A one-dimensional cluster ABCD with contact forces

The real line holds one particle A of mass 2, one particle B of mass 4, one particle C of mass 1 and one particle D of mass 1. H = Σpᵢ²/2mᵢ + Σgᵢⱼδ(xᵢ − xⱼ) over six pairs (ħ = 1), where g(AB) = 0, g(AC) = 0, g(AD) = −1, g(BC) = −1, g(BD) = −4 and g(CD) = −3. Is ABCD stable, and where is the bottom E of its spectrum?

Decimal bounds, including those on the margin of stability, are rounded outwards (lower ones down, upper ones up). Percentages come from the printed bounds.

A pair of reduced mass μ has the cusp exp(−κ|x|), with κ = −μg: κ(AB) = 0 × 4/3 = 0, κ(AC) = 0 × 2/3 = 0, κ(AD) = 1 × 2/3 = 2/3, κ(BC) = 1 × 4/5 = 4/5, κ(BD) = 4 × 4/5 = 16/5 and κ(CD) = 3 × 1/2 = 3/2. So AD is bound at −½ × 2/3 × 1 = −1/3, BC is bound at −½ × 4/5 × 1 = −2/5, BD is bound at −½ × 16/5 × 4 = −32/5 and CD is bound at −½ × 3/2 × 3 = −9/4.

Hall–Post: the internal kinetic energy is the sum of the pairs' relative ones with weights (mᵢ + mⱼ)/8, and each weight divides that pair's energy. That gives E ≥ −(1/3)/(3/8) − (2/5)/(5/8) − (32/5)/(5/8) − (9/4)/(1/4) = −4673/225 ≥ −20.7689.

Barta: E is at least the least Hψ/ψ of any positive ψ. The product ψ of the six cusps cancels every δ, and decays in each gap at the rate a = Σκ of the pairs spanning it. With vᵢ = −∂ᵢ ln ψ/mᵢ, the twelve orderings up to reflection have
ordering | a | v | Hψ/ψ = −Σ½mv² | probability, rounded to sum to 1
ABCD | 2/3, 14/3, 161/30 | −1/3, −1, −7/10, 161/30 | −5027/300 | 0.0785
ABDC | 2/3, 14/3, 23/10 | −1/3, −1, 71/30, 23/10 | −2267/300 | 0.1831
ACBD | 2/3, 89/30, 161/30 | −1/3, −23/10, −3/5, 161/30 | −5363/300 | 0.1235
ACDB | 2/3, 89/30, 4 | −1/3, −23/10, −31/30, 1 | −529/100 | 0.1656
ADBC | 2/3, 47/10, 23/10 | −1/3, −121/30, 3/5, 23/10 | −1161/100 | 0.1818
ADCB | 2/3, 47/10, 4 | −1/3, −121/30, 7/10, 1 | −1049/100 | 0.1045
BACD | 4, 14/3, 161/30 | −1, −1/3, −7/10, 161/30 | −5027/300 | 0.0131
BADC | 4, 14/3, 23/10 | −1, −1/3, 71/30, 23/10 | −2267/300 | 0.0305
BCAD | 4, 47/10, 161/30 | −1, −7/10, −1/3, 161/30 | −5027/300 | 0.0130
BDAC | 4, 89/30, 23/10 | −1, 31/30, 1/3, 23/10 | −529/100 | 0.0480
CABD | 23/10, 89/30, 161/30 | −23/10, −1/3, −3/5, 161/30 | −5363/300 | 0.0358
CBAD | 23/10, 47/10, 161/30 | −23/10, −3/5, −1/3, 161/30 | −5363/300 | 0.0226
The least value, in ACBD, CABD and CBAD, proves E ≥ −5363/300 ≥ −17.8767. The probabilities go as 1/Πa, and averaging with their unrounded values gives E ≤ −36149/3300 ≤ −10.9542.

The v need not be a gradient. Squaring ∂ᵢ + mᵢvᵢ proves E ≥ −max Σ½mv² whenever the separation speeds of two neighbours, before and after their exchange, add up to at least −2g: 0 for AB, 0 for AC, 2 for AD, 2 for BC, 8 for BD and 6 for CD. The optimum rounds to this, with v reversed and negated in mirror images.
ordering | v | Σ½mv²
ABCD | −0.45, −0.79, −0.48, 4.51 | 11.73595
ABDC | −0.62, −1.14, 2.41, 3.42 | 11.73585
ACBD | −0.49, −2.02, −0.33, 4.29 | 11.70015
ACDB | −0.76, −3.02, −1.8, 1.58 | 11.7506
ADBC | −0.87, −3.7, 0.75, 2.46 | 11.7527
ADCB | −0.96, −3.85, 0.93, 1.22 | 11.7421
BACD | −0.8, −0.46, −0.38, 4.51 | 11.73385
BADC | −1.14, −0.62, 2.35, 3.46 | 11.73065
BCAD | −0.85, −0.31, −0.39, 4.5 | 11.77015
BDAC | −1.58, 1.74, 0.77, 3.03 | 11.68995
CABD | −1.98, −0.45, −0.36, 4.32 | 11.7531
CBAD | −1.85, −0.39, −0.48, 4.35 | 11.7071
In ADBC, for instance, AD has −2.83 + 4.83 = 2 with DABC, DB has 4.45 + 3.55 = 8 with ABDC and BC has 1.71 + 0.29 = 2 with ADCB. Hence E ≥ −11.77015.

For an upper bound, let the rate in a gap depend freely on the two groups that it separates: a = 1.2 for A–BCD, 5 for B–ACD, 2.7 for C–ABD, 4.7 for D–ABC, 5 for AB–CD, 3.5 for AC–BD and 5.1 for AD–BC.
ordering | probability | v | Σ½mv² | contacts Σga
ABCD | 0.0935 | −0.6, −0.95, 0.3, 4.7 | 13.26 | −5 − 14.1 = −19.1
ABDC | 0.1627 | −0.6, −0.95, 2.3, 2.7 | 8.455 | −20 − 8.1 = −28.1
ACBD | 0.1335 | −0.6, −2.3, −0.3, 4.7 | 14.23 | −3.5 − 18.8 = −22.3
ACDB | 0.1255 | −0.6, −2.3, −1.5, 1.25 | 7.255 | −10.5 − 20 = −30.5
ADBC | 0.1595 | −0.6, −3.9, 0.6, 2.7 | 12.33 | −1.2 − 20.4 − 2.7 = −24.3
ADCB | 0.0861 | −0.6, −3.9, 0.1, 1.25 | 11.10 | −1.2 − 15.3 − 5 = −21.5
BACD | 0.0224 | −1.25, 0, 0.3, 4.7 | 14.22 | −14.1
BADC | 0.0390 | −1.25, 0, 2.3, 2.7 | 9.415 | −5 − 8.1 = −13.1
BCAD | 0.0220 | −1.25, −0.1, 0.2, 4.7 | 14.22 | −5 − 4.7 = −9.7
BDAC | 0.0558 | −1.25, 1.5, 0.4, 2.7 | 8.055 | −20 − 3.5 = −23.5
CABD | 0.0593 | −2.7, −0.4, −0.3, 4.7 | 15.03 | −18.8
CBAD | 0.0407 | −2.7, −0.6, 0.2, 4.7 | 15.45 | −2.7 − 4.7 = −7.4
The unrounded entries give E ≤ −11.3407, and sums of 3, 8 and 24 such functions give −11.3748, −11.4313 and −11.4597 (1.2 s).

Against E ≤ −11.4597, relative gaps are 81% for Hall–Post, 56% for Barta and 2.4% for the unrounded v, whose bound is −11.7333 (80 ms). Uncertified, the optimum's multipliers (and the trial state) give probability 0.152 (0.161) to ADBC, 0.142 (0.158) to ABDC and 0.144 (0.136) to ACBD, the trial state's three likeliest orderings, while ⟨δ⟩ is 0.95 (1.00) for AB, 0.82 (0.84) for AC, 1.27 (1.05) for AD, 1.83 (1.95) for BC, 3.50 (3.45) for BD and 2.12 (2.03) for CD.

The same bound on the fragments gives thresholds of at least −11.0512 for A + BCD, at least −7.0509 for C + ABD, −32/5 for AC + BD, at least −2.7129 for B + ACD, −9/4 for AB + CD, −11/15 for AD + BC and at least −0.4001 for D + ABC. So ABCD is stable, by at least 0.4085, or about 3.6% of |E|.